Two proposed lower bounds for Ag⁹⁺

In atomic units and in the continuum, 38 electrons around a fixed charge 47 have H = Σ (pᵢ²/2 − 47/rᵢ) + Σ 1/rᵢⱼ, with 703 pairs. E is the lowest energy.
Test these claims.
(a) Bazley's projection gives a pair a repulsion of at least 752/35, from ⟨r₁₂⟩ = 35/752. With 703 pairs added to the bare shells, E ≥ −(2209/2)·(2 + 8/4 + 18/9 + 10/16) + 703·752/35.
(b) 1/rᵢⱼ ≥ 1/(rᵢ + rⱼ) ≥ (1/rᵢ + 1/rⱼ)/4 reduces the nuclear charge by 37/4, and filling shells gives E ≥ −37.75²·(2 + 8/4 + 18/9 + 10/16)/2.

Final and intermediate bounds are rounded outwards (lower ones down, upper ones up). The gap comes from the printed bounds.

1. A trial state. For this bound, take the filling 1s² 2p⁶ 2s² 3d¹⁰ 3s² 3p⁶ 4f¹⁰, which needn't be the atom's own. Average over determinants and drop exchange. By Newton's theorem each pair repels by at most ⟨1/r⟩ of its later member, so each subshell sees a point charge Z* and can be hydrogenic. Within a nodeless one there is a further factor 1 − C(4n, 2n)/16ⁿ, at most 5/8 for 1s, 0.73 for 2p, 0.78 for 3d and 0.81 for 4f. Some combination of hydrogenic 2p and 3p is orthogonal to the 2p already chosen, and serves as 3p with energy at most −Z*²/18; likewise for 2s and 3s.
1s²: Z* = 47 − 5/16 = 46.6875, energy −2·46.6875²/2 ≤ −2179
2p⁶: Z* = 47 − 2 − 2.5·0.73 = 43.175, energy −6·43.175²/8 ≤ −1398
2s²: Z* = 47 − 8 − 0.5 = 38.5, energy −2·38.5²/8 ≤ −370
3d¹⁰: Z* = 47 − 10 − 4.5·0.78 = 33.49, energy −10·33.49²/18 ≤ −623
3s²: Z* = 47 − 20 − 0.5 = 26.5, energy −2·26.5²/18 ≤ −78
3p⁶: Z* = 47 − 22 − 2.5 = 22.5, energy −6·22.5²/18 ≤ −168
4f¹⁰: Z* = 47 − 28 − 4.5·0.81 = 15.355, energy −10·15.355²/32 ≤ −73
The sum gives E ≤ −4889.

2. A bound that holds. Without repulsion the levels −2209/(2n²) fill as 2, 8, 18, 10, so E ≥ −(2209/2)·(2 + 8/4 + 18/9 + 10/16) = −117077/16 ≥ −7318.

3. The claims.
(a) comes to 7787 (rounded down), and is false: the trial state lies at least 12676 below it. The projection only counts pairs with both electrons in 1s, and at most one of the 703 is there.
(b) comes to −4721 (rounded down), and is false: the trial state lies at least 168 below it. The second inequality is reversed: at the radii 1/47 and 16/47 its sides are 2.76 and 12.5.

Result: −7318 ≤ E ≤ −4889. The gap is 49.7% of the trial state's total binding, 4889.